Seven quantum particles joined as a network of 9 bonds: bounds from springs

Seven distinguishable particles of mass 1 move in the two-dimensional continuum at zero total momentum. They are bonded along 17, 23, 25, 34, 36, 37, 45, 46, 56, and H = Σpᵢ²/2mᵢ + Σ_bonds v(r), with ħ = 1. Bound the ground-state energy E for v = −1/r and v = r.

Bounds are rounded outwards (lower ones down, upper ones up), and the constants in their formulas in the safe direction; error margins can move even an exact value by one in its last digit. Percentages come from the printed numbers.

If the kinetic energy is at least Σap², with each p conjugate to its bond, then E is at least the sum of the lowest levels e(a) of ap² + v. The naive split divides each particle's 1/2m equally among its bonds. Any springs kr²/2 on the bonds give a split that wastes nothing: if their ground state has ⟨r²⟩ = D on a bond, then a = kD²/2 and p = Σₗ⟨rₗ·r⟩pₗ/⟨r²⟩ (optimized Hall–Post). In the tables D, a and e are rounded down in turn, and sums count each bond of a row. For k = 1 the normal modes' z = ω² solve (z − 2)(z − 4)(z⁴ − 12z³ + 47z² − 66z + 21) = 0, and are 0.442, 2, 2.32, 3.68, 4, 5.56, so Σω = ΣD ≈ 9.878.
bonds | naive a | D | a
17 | 1/2 + 1/4 = 3/4 | 1.353726 | 0.916287
23 | 1/4 + 1/8 = 3/8 | 1.104161 | 0.609585
25 | 1/4 + 1/6 = 5/12 | 1.131987 | 0.640697
34, 36 | 1/8 + 1/6 = 7/24 | 1.000608 | 0.500608
37 | 1/8 + 1/4 = 3/8 | 1.230509 | 0.757076
45, 56 | 1/6 + 1/6 = 1/3 | 1.028434 | 0.528838
46 | 1/6 + 1/6 = 1/3 | 0.999999 | 0.499999

For v = −1/r, scaling gives e(a) = −1/a. The best springs obey k ∝ 1/D^(3/2), solved by iteration (0.06 s) and rounded.
bond | naive e | e at k = 1 | tuned k | D | a | e
17 | −1.334 | −1.092 | 0.2 | 2.9664 | 0.8799 | −1.137
23 | −2.667 | −1.641 | 0.68 | 1.3171 | 0.5898 | −1.696
25 | −2.400 | −1.561 | 0.66 | 1.3466 | 0.5983 | −1.672
34 (×2) | −3.429 | −1.998 | 0.95 | 1.0554 | 0.5290 | −1.891
37 | −2.667 | −1.321 | 0.37 | 1.9819 | 0.7266 | −1.377
45 (×2) | −3.000 | −1.891 | 0.91 | 1.0861 | 0.5367 | −1.864
46 | −3.000 | −2.001 | 1 | 1.0179 | 0.5180 | −1.931
Summing over bonds gives E ≥ −24.926 (naive), −15.394 (k = 1) and −15.323 (tuned k). Parabolas α + 0.891 kr²/2 that touch v lie above it, so envelope theory gives Σα + Σω ≤ −11.484 + 8.112 × √0.891, and E ≤ −3.826. A Gaussian with variances sD has ⟨H⟩ ≤ 2.0278/s − 9.8772/√s, so E ≤ −12.027 at s = 0.169. Write it as exp(−ρ²/4s). Any function of this hyperradius ρ sees at most −0.67594∇² − 32.023/ρ in 12 dimensions, the operator that reproduces those terms, so E ≤ −12.538.
Thus −15.323 ≤ E ≤ −12.538. Relative to the best upper bound, the three splits fall short by 99%, 23% and 22%, and the envelope misses by 69%. Tuning the springs closes 2% of the gap left at k = 1.

For v = r, scaling gives e(a) ≥ 1.73721 a^(1/3). The best springs obey k ∝ 1/√D, solved by iteration (0.06 s) and rounded.
bond | naive e | e at k = 1 | tuned k | D | a | e
17 | 1.578 | 1.68731 | 0.82 | 1.492215 | 0.912949 | 1.68526
23 | 1.252 | 1.47298 | 0.94 | 1.136068 | 0.606605 | 1.47057
25 | 1.297 | 1.49762 | 0.93 | 1.166493 | 0.632728 | 1.49139
34 (×2) | 1.152 | 1.37938 | 1 | 1.007095 | 0.507120 | 1.38533
37 | 1.252 | 1.58330 | 0.87 | 1.314508 | 0.751650 | 1.57951
45 (×2) | 1.204 | 1.40483 | 0.98 | 1.039244 | 0.529213 | 1.40517
46 | 1.204 | 1.37882 | 1 | 1.002509 | 0.502512 | 1.38112
Summing over bonds gives E ≥ 11.295 (naive), 13.18845 (k = 1) and 13.18885 (tuned k). Parabolas α + 0.998 kr²/2 that touch v lie above it, so envelope theory gives Σα + Σω ≤ 4.784 + 9.574 × √0.998, and E ≤ 14.349. A Gaussian with variances sD has ⟨H⟩ ≤ 2.39341/s + 11.9832 √s, so E ≤ 13.238 at s = 0.542. Functions of its hyperradius see at most −0.797804∇² + 3.53200 ρ in 12 dimensions, so E ≤ 13.226.
Thus 13.18885 ≤ E ≤ 13.226. Relative to the best upper bound, the three splits fall short by 15%, 0.28% and 0.28%, and the envelope misses by 8.5%. Tuning the springs closes 1% of the gap left at k = 1.